Rotating before bounding: the Majorana–Hubbard model on a graph of six sites and seven bonds

The γᵢ are Hermitian, with γᵢγⱼ + γⱼγᵢ = 2δᵢⱼ, and act on 8 states, of both fermion parities. A string is a Hermitian product such as iγ₁γ₂, and squares to 1. Enclose the lowest eigenvalue E₀ of
  (a) H = −2iγ₁γ₂ + 3iγ₁γ₃ + 3iγ₂γ₃ + iγ₃γ₄ + 3iγ₄γ₅ + 3iγ₄γ₆ − 2iγ₅γ₆ + γ₂γ₃γ₄γ₆ + 2γ₃γ₄γ₅γ₆
  (b) H = 3iγ₁γ₂ + 3iγ₁γ₃ + 3iγ₂γ₃ + iγ₃γ₄ + 3iγ₄γ₅ + 3iγ₄γ₆ + 3iγ₅γ₆ + 2γ₃γ₄γ₅γ₆

Bounds, including intermediate ones, are rounded outwards (lower ones down, upper ones up). Percentages come from the rounded numbers as printed.

(a) A sum Σ aP of mutually anticommuting strings squares to Σ a², so it is at least −√(Σ a²). Splitting the terms into such groups,
  −2iγ₁γ₂ + 3iγ₁γ₃ + 3iγ₂γ₃ ≥ −√(4 + 9 + 9) = −√22
  3iγ₄γ₅ + 3iγ₄γ₆ − 2iγ₅γ₆ ≥ −√(9 + 9 + 4) = −√22
  γ₂γ₃γ₄γ₆ + 2γ₃γ₄γ₅γ₆ ≥ −√(1 + 4) = −√5
  iγ₃γ₄ ≥ −1
and E₀ ≥ −1 − √5 − 2√22 ≥ −12.6169.

A unitary U = exp(iθG/2) keeps the spectrum but changes this bound, so G and θ can be chosen to improve it. A string P that anticommutes with G becomes U†PU = cP + i·sPG, where c = cos θ and s = sin θ. G = iγ₂γ₃ with c = 0.6, s = −0.8 sends
  −2iγ₁γ₂ → −(6i/5)γ₁γ₂ − (8i/5)γ₁γ₃, 3iγ₁γ₃ → (9i/5)γ₁γ₃ − (12i/5)γ₁γ₂, iγ₃γ₄ → (3i/5)γ₃γ₄ − (4i/5)γ₂γ₄, 2γ₃γ₄γ₅γ₆ → 1.2γ₃γ₄γ₅γ₆ − 1.6γ₂γ₄γ₅γ₆
and gives H′ = −(18i/5)γ₁γ₂ + (i/5)γ₁γ₃ + 3iγ₂γ₃ + (3i/5)γ₃γ₄ − (4i/5)γ₂γ₄ + 3iγ₄γ₅ + 3iγ₄γ₆ − 2iγ₅γ₆ + γ₂γ₃γ₄γ₆ + 1.2γ₃γ₄γ₅γ₆ − 1.6γ₂γ₄γ₅γ₆.
G = iγ₄γ₅ with c = 0.6, s = 0.8 sends
  (3i/5)γ₃γ₄ → (9i/25)γ₃γ₄ − (12i/25)γ₃γ₅, −(4i/5)γ₂γ₄ → −(12i/25)γ₂γ₄ + (16i/25)γ₂γ₅, 3iγ₄γ₆ → (9i/5)γ₄γ₆ − (12i/5)γ₅γ₆, −2iγ₅γ₆ → −(6i/5)γ₅γ₆ − (8i/5)γ₄γ₆, γ₂γ₃γ₄γ₆ → 0.6γ₂γ₃γ₄γ₆ − 0.8γ₂γ₃γ₅γ₆
and gives H″ = −(18i/5)γ₁γ₂ + (i/5)γ₁γ₃ + 3iγ₂γ₃ + (9i/25)γ₃γ₄ − (12i/25)γ₃γ₅ − (12i/25)γ₂γ₄ + (16i/25)γ₂γ₅ + 3iγ₄γ₅ + (i/5)γ₄γ₆ − (18i/5)γ₅γ₆ + 0.6γ₂γ₃γ₄γ₆ − 0.8γ₂γ₃γ₅γ₆ + 1.2γ₃γ₄γ₅γ₆ − 1.6γ₂γ₄γ₅γ₆.

Grouping again,
  −(18i/5)γ₁γ₂ + 3iγ₂γ₃ − 1.6γ₂γ₄γ₅γ₆ ≥ −4.952
  (i/5)γ₁γ₃ − 0.8γ₂γ₃γ₅γ₆ + 1.2γ₃γ₄γ₅γ₆ ≥ −1.457
  −(12i/25)γ₂γ₄ + (9i/25)γ₃γ₄ + (i/5)γ₄γ₆ ≥ −0.633
  (16i/25)γ₂γ₅ − (12i/25)γ₃γ₅ + 3iγ₄γ₅ + 0.6γ₂γ₃γ₄γ₆ − (18i/5)γ₅γ₆ ≥ −4.792
so E₀ ≥ −11.834.

For an upper bound, use the original H and start from the state with iγ₁γ₂ = iγ₃γ₅ = 1, iγ₄γ₆ = −1. Apply U in turn for
  G = iγ₁γ₃, c₁ = 21/29, s₁ = 20/29
  G = iγ₅γ₆, c₂ = 4/5, s₂ = −3/5
  G = iγ₂γ₃, c₃ = 4/5, s₃ = −3/5
  G = iγ₄γ₅, c₄ = 12/13, s₄ = −5/13
Only products of the fixed strings have nonzero means in the starting state, so ⟨iγ₁γ₂⟩ = c₁c₃ = 84/145, ⟨iγ₁γ₃⟩ = c₁s₃ = −63/145, ⟨iγ₂γ₃⟩ = −s₁ = −20/29, ⟨iγ₃γ₄⟩ = −c₁c₂c₃s₄ = 336/1885, ⟨iγ₄γ₅⟩ = s₂ = −3/5, ⟨iγ₄γ₆⟩ = −c₂c₄ = −48/65, ⟨iγ₅γ₆⟩ = −c₂s₄ = 4/13, ⟨γ₂γ₃γ₄γ₆⟩ = −s₁c₂c₄ = −192/377, ⟨γ₃γ₄γ₅γ₆⟩ = −c₁c₃ = −84/145. This gives ⟨H⟩ = −2·(84/145) + 3·(−63/145) + 3·(−20/29) + 336/1885 + 3·(−3/5) + 3·(−48/65) − 2·(4/13) − 192/377 + 2·(−84/145) ≤ −10.6514.

Hence −11.834 ≤ E₀ ≤ −10.6514, a gap of 11% of the trial energy's depth below the spectrum's mean (at 0). Numerically (uncertified) E₀ ≈ −10.7470, so the lower bound has 92% of the slack.

(b) Grouping the terms,
  3iγ₁γ₂ + 3iγ₁γ₃ + 3iγ₂γ₃ ≥ −√(9 + 9 + 9) = −3√3
  3iγ₄γ₅ + 3iγ₄γ₆ + 3iγ₅γ₆ ≥ −√(9 + 9 + 9) = −3√3
  iγ₃γ₄ + 2γ₃γ₄γ₅γ₆ ≥ −3 (term by term)
and E₀ ≥ −3 − 6√3 ≥ −13.3924.

G = iγ₁γ₃ with c = 0.6, s = −0.8 sends
  3iγ₁γ₂ → (9i/5)γ₁γ₂ − (12i/5)γ₂γ₃, 3iγ₂γ₃ → (9i/5)γ₂γ₃ + (12i/5)γ₁γ₂, iγ₃γ₄ → (3i/5)γ₃γ₄ − (4i/5)γ₁γ₄, 2γ₃γ₄γ₅γ₆ → 1.2γ₃γ₄γ₅γ₆ − 1.6γ₁γ₄γ₅γ₆
and gives H′ = (21i/5)γ₁γ₂ − (3i/5)γ₂γ₃ + 3iγ₁γ₃ + (3i/5)γ₃γ₄ − (4i/5)γ₁γ₄ + 3iγ₄γ₅ + 3iγ₄γ₆ + 3iγ₅γ₆ + 1.2γ₃γ₄γ₅γ₆ − 1.6γ₁γ₄γ₅γ₆.

Grouping again,
  (21i/5)γ₁γ₂ + 3iγ₁γ₃ − 1.6γ₁γ₄γ₅γ₆ ≥ −5.404
  −(3i/5)γ₂γ₃ + (3i/5)γ₃γ₄ ≥ −0.849
  −(4i/5)γ₁γ₄ + 1.2γ₃γ₄γ₅γ₆ ≥ −1.443
  3iγ₄γ₅ + 3iγ₄γ₆ + 3iγ₅γ₆ ≥ −5.197
so E₀ ≥ −12.893.

For an upper bound, use the original H and start from the state with iγ₁γ₂ = iγ₃γ₄ = iγ₅γ₆ = −1. Apply U in turn for
  G = iγ₄γ₅, c₁ = 4/5, s₁ = −3/5
  G = iγ₄γ₆, c₂ = 4/5, s₂ = 3/5
  G = iγ₂γ₃, c₃ = 15/17, s₃ = 8/17
  G = γ₂γ₄γ₅γ₆, c₄ = 15/17, s₄ = 8/17
Then ⟨iγ₁γ₂⟩ = ⟨γ₃γ₄γ₅γ₆⟩ = −c₃c₄ = −225/289, ⟨iγ₁γ₃⟩ = −s₃ = −8/17, ⟨iγ₂γ₃⟩ = −c₃s₄ = −120/289, ⟨iγ₃γ₄⟩ = −c₁c₂c₃c₄ = −144/289, ⟨iγ₄γ₅⟩ = −c₁s₂ = −12/25, ⟨iγ₄γ₆⟩ = s₁ = −3/5, ⟨iγ₅γ₆⟩ = −c₁c₂ = −16/25. This gives ⟨H⟩ = 3·(−225/289) + 3·(−8/17) + 3·(−120/289) − 144/289 + 3·(−12/25) + 3·(−3/5) + 3·(−16/25) + 2·(−225/289) ≤ −12.2084.

Hence −12.893 ≤ E₀ ≤ −12.2084, a gap of 5.6% of the trial energy's depth below the spectrum's mean (at 0). Numerically E₀ ≈ −12.2498, so the lower bound has 94% of the slack.